Positive kernels for the spin-½ chain with Ising couplings (1/r)(3/4)^(r − 1), a transverse field and short-range Ising bonds

Each site n ∈ ℤ has a spin Sₙ of length ½ (ħ = 1), and

H = Σₙ Σᵣ J(r) SˣₙSˣₙ₊ᵣ + Σₙ [−0.5 (Sᶻₙ + SˣₙSˣₙ₊₁)],

with J(r) = (1/r)(3/4)^(r − 1) for every r ≥ 1. Bound the ground-state energy per site, e, with no cut-off on the range.

Bounds are rounded outwards (lower ones down, upper ones up), and each term of a lower bound, such as the self-energy, is rounded down. Gaps and percentages come from the printed numbers.

For a block of ℓ adjacent spins with total spin T, let Q(ℓ) = (Tˣ)² ≥ 0. Summed over positions, it holds each pair at distance r < ℓ with weight 2(ℓ − r), and each (Sˣₙ)² with weight ℓ. Since J = 1, 3/8, 3/16, 27/256, 81/1280, 81/2048, … is convex, the numbers a(ℓ) = [J(ℓ − 1) − 2J(ℓ) + J(ℓ + 1)]/2 are positive: a(4) = 51/2560, a(5) ≈ 0.00923, a(6) ≈ 0.00480, a(7) ≈ 0.00269, …. Per site, the sum of a(ℓ)Q(ℓ) over ℓ ≥ 4 is ½G(0) (Sˣₙ)² + Σᵣ G(r) SˣₙSˣₙ₊ᵣ, where G equals J for r ≥ 3 and continues inwards along a straight line, G(2) = 69/256, G(1) = 45/128 and G(0) = 111/256. G is called a positive kernel because this operator is nonnegative. Odd blocks have half-integer spin and Q ≥ 1/4, so it is even at least (1/4)[a(5) + a(7) + …] ≥ 0.0034.

Taking that operator out of H leaves J − G = 83/128 at r = 1 and 27/256 at r = 2, the short-range terms, and the self-energy −(111/512) (Sˣₙ)² = −111/2048. Apart from that constant, this is the sum of the translates of

K = (19/256) (Sˣ₁Sˣ₂ + Sˣ₂Sˣ₃) + (27/256) Sˣ₁Sˣ₃ − (1/6) (Sᶻ₁ + Sᶻ₂ + Sᶻ₃),

and so at least K's lowest level per site. The sectors of K begin at −0.2537 for even parity of the number of steps down from all spins up and −337/3072 ≈ −0.110 for odd. So e ≥ −0.2537 − 0.0542 + 0.0034 = −0.3045.

A matrix-product state of bond dimension 24, with blocks of over 49 spins bounded piecewise by Cauchy–Schwarz, gives e ≤ −0.2667. It has ⟨Q(4)⟩ = 0.68, ⟨Q(5)⟩ = 0.81, ⟨Q(6)⟩ = 0.94, ⟨Q(7)⟩ = 1.06 and ⟨Q(12)⟩ = 1.69. Its Σ a(ℓ)[⟨Q(ℓ)⟩ − min Q(ℓ)] over 4 ≤ ℓ ≤ 49 is 0.0313, which is 83% of the gap from −0.2667 down to −0.3045.

Using only blocks with ℓ ≥ 6 gives G(0), …, G(4) ≈ 0.1819, 0.1582, 0.1345, 0.1107, 0.0870, so J − G ≈ 0.8418, 0.2405, 0.0768, 0.0185. Sharing each remaining term unevenly among its copies on five spins gives

K = 0.04 Sˣ₁Sˣ₂ + 0.1309 Sˣ₂Sˣ₃ + 0.1309 Sˣ₃Sˣ₄ + 0.04 Sˣ₄Sˣ₅ + 0.1 Sˣ₁Sˣ₃ + 0.0405 Sˣ₂Sˣ₄ + 0.1 Sˣ₃Sˣ₅ + 0.0384 Sˣ₁Sˣ₄ + 0.0384 Sˣ₂Sˣ₅ + 0.0185 Sˣ₁Sˣ₅ − 0.08 Sᶻ₂ − 0.34 Sᶻ₃ − 0.08 Sᶻ₄.

The sectors of K begin at −0.2598 for even parity and −0.2598 for odd. So e ≥ −0.2598 − 0.0228 (self-energy) + 0.0010 (odd blocks) − 0.0001 (rounding of the couplings) = −0.2817.

Below, couplings that fit in a cluster are bounded by minimizing over density matrices with equal left and right marginals. The longer ones are each set to their least value, −0.25 J(r), or absorbed in a kernel that equals J at those distances. It is the straight line, or an optimized one that may hold any squares of weighted sums of 25 adjacent spins and reweight the odd blocks. A gap is the distance to −0.2667 as a fraction of |e| ≈ 0.2667.

spins | ΣJ beyond the cluster | bond by bond | gap | straight line | gap | optimized | gap | its time
3 | 0.47 | −0.400 | 50% | −0.3044 | 14% | −0.297 | 11% | 0.1 s
4 | 0.29 | −0.349 | 31% | −0.289 | 8.4% | −0.286 | 7.2% | 0.1 s
5 | 0.18 | −0.319 | 20% | −0.2813 | 5.5% | −0.279 | 4.6% | 0.1 s
6 | 0.12 | −0.301 | 13% | −0.2758 | 3.4% | −0.2742 | 2.8% | 0.2 s
7 | 0.078 | −0.289 | 8.4% | −0.2732 | 2.4% | −0.2717 | 1.9% | 1 s

Altogether −0.2717 ≤ e ≤ −0.2667. The lower bound comes from the table's optimized entry for seven spins, by a separate certificate that is not printed. On seven spins the optimized kernel leaves a gap of 0.0050, 4.5 times smaller than the 0.0223 from bounding far bonds one by one. The kernels there, and the uncertified means of SˣₙSˣₙ₊ᵣ, are:

r | J | straight-line G | optimized G | mean with the optimized G | in the trial state
0 | – | 0.087 | 0.059 | – | –
1 | 1.0 | 0.078 | 0.050 | −0.034 | −0.036
2 | 0.38 | 0.069 | 0.042 | −0.023 | −0.024
3 | 0.19 | 0.060 | 0.036 | −0.001 | −0.002
4 | 0.11 | 0.052 | 0.034 | −0.001 | 0.0005
5 | 0.063 | 0.043 | 0.032 | −0.023 | −0.001
6 | 0.040 | 0.034 | 0.030 | −0.034 | −0.0005